Bounds on the magnetization curve of the spin-1/2 Heisenberg antiferromagnet on the Union Jack lattice, J = (1/2, 1)

Spins 1/2 sit on the infinite Union Jack lattice (the dual of the tiling 4.8²). Its 2D cell has two sites (A, B), and A(1,0) is A shifted by (1,0) cells. Each cell's six bonds form two symmetry classes:
class 1, J₁ = 1/2: A–A(1,0), A–A(0,1) (making a connected net)
class 2, J₂ = 1: A–B, A–B(1,0), A–B(0,−1), A–B(1,−1) (making a connected net)
H = Σ J Sᵢ·Sⱼ − h Σ Sᶻᵢ counts each bond once, with ħ = 1. Bound the ground-state energy per site e at every h ≥ 0, and the field h* at which all spins become polarized.

Decimal bounds and ranges are rounded outwards (lower ends down, upper ends up). Gaps come from the rounded bounds.

Let c₁, c₂ be the mean of ⟨S·S⟩ over each class, and m that of ⟨Sᶻ⟩, which by site letter is m = (1/2)m(A) + (1/2)m(B). Then e = (1/2)c₁ + 2c₂ − hm. A piece with total spin T has Tᶻ ≤ T, so any rising line under its levels, plotted against T, is an operator inequality in Tᶻ. Averaged over the piece's symmetry copies, it holds for these means in any state. S₁, S₂, … are a piece's spins as listed, and a sum of spins shares its letter with its quantum number.

The bond A–A(1,0) has levels −3/4, 1/4 at T = 0, 1, so c₁ ≥ max[−3/4, 2m(A) − 3/4].
The bond A–B likewise gives c₂ ≥ max[−3/4, m(A) + m(B) − 3/4].
(a) On the triangle {A, B, A(0,1)}, T = S₁+S₂+S₃ gives S₁·S₂ + S₁·S₃ + S₂·S₃ = (1/2)T(T+1) − 9/8. Its lowest level for each T is −3/4, 3/4 at T = 1/2, 3/2, and Tᶻ averages to 2m(A) + m(B). So
  c₁ + 2c₂ ≥ max[−3/4, 3m(A) + (3/2)m(B) − 3/2].
(b) On the four-arm star {A, B, B(1,0), B(0,−1), B(1,−1)}, K = S₂+S₃+S₄+S₅ and T = S₁+K give S₁·K = (1/2)T(T+1) − (1/2)K(K+1) − 3/8. Its lowest level for each T is −1, −3/2, 1 at T = 1/2, 3/2, 5/2, and Tᶻ averages to m(A) + 4m(B). So
  4c₂ ≥ max[−3/2, (5/2)m(A) + 10m(B) − 21/4].
(c) On the bow tie {B, A, A(0,1), A(−1,0), A(−1,1)}, K = S₂+S₃, L = S₄+S₅, M = K+L and T = S₁+M give 2S₁·M + S₄·S₅ + S₂·S₃ = T(T+1) − M(M+1) + (1/2)L(L+1) + (1/2)K(K+1) − 9/4. Its lowest level for each T is −5/2, −5/2, 5/2 at T = 1/2, 3/2, 5/2, and Tᶻ averages to 4m(A) + m(B). So
  2c₁ + 8c₂ ≥ max[−5/2, 20m(A) + 5m(B) − 10].

Minimizing e under these, with c₁ ≤ 1/4, c₂ ≤ 1/4, |m(A)| ≤ 1/2 and |m(B)| ≤ 1/2, gives a broken line:
h | optimal c₁, c₂ | optimal m(A), m(B) | e ≥
0 to 47/10 | −23/188, −53/188 | 7/94, 37/94 | −5/8 − (11/47)h
above 47/10 | 1/4, 1/4 | 1/2, 1/2 | 5/8 − (1/2)h
As e is concave in h, and its slope is at least −1/2, only the corners need proof, each by a positive combination of the inequalities:
  h = 0: e = (1/2)(c₁ + 4c₂) ≥ −5/8
  h = 47/10: e = (3/5)(c₂ − m(A) − m(B)) + (1/4)(2c₁ + 4c₂ − 6m(A) − 3m(B)) + (1/20)(8c₂ − 5m(A) − 20m(B)) ≥ −9/20 − 3/4 − 21/40 = −69/40

Trial states give upper bounds. In the cone state the spins have azimuth 0° at A, 180° at B in every cell, and one polar angle θ. So e ≤ −(3/8) sin²θ + (5/8) cos²θ − (1/2)h cos θ, which is least at cos θ = (1/4)h, up to 1.
State 1 has A down and the rest up: c₁ = 1/4, c₂ = −1/4 and m = 0, so e ≤ −3/8.
State 2 has all spins up: c₁ = 1/4, c₂ = 1/4 and m = 1/2, so e ≤ 5/8 − (1/2)h.

The pieces are added one at a time below. Gaps are relative to 0.375, the size of the trial energy at h = 0. The last column is what the inequalities allow once e is at most the trial energy, before that is rounded.
h | e ≥ from bonds | with (a) | with (b) | with (c) | e ≤ | gap | m over its saturated value
0 | −1.875 | −0.875 | −0.750 | −0.625 | −0.375 (state 1) | 67% | ≤ 0.58
1 | −1.875 | −1.000 | −0.938 | −0.860 | −0.437 (cone) | 113% | ≤ 0.70
2 | −1.875 | −1.125 | −1.125 | −1.094 | −0.625 (cone) | 125% | ≤ 0.82
3 | −1.875 | −1.375 | −1.348 | −1.328 | −0.937 (cone) | 104% | 0.20 to 0.93
4 | −1.875 | −1.625 | −1.570 | −1.562 | −1.375 (state 2) | 50% | 0.37 to 1.00

Above h = 47/10 the lower bound equals the polarized state's energy, so h* ≤ 47/10. The cone is lower than that state up to h = 4. So 4.000 ≤ h* ≤ 4.700.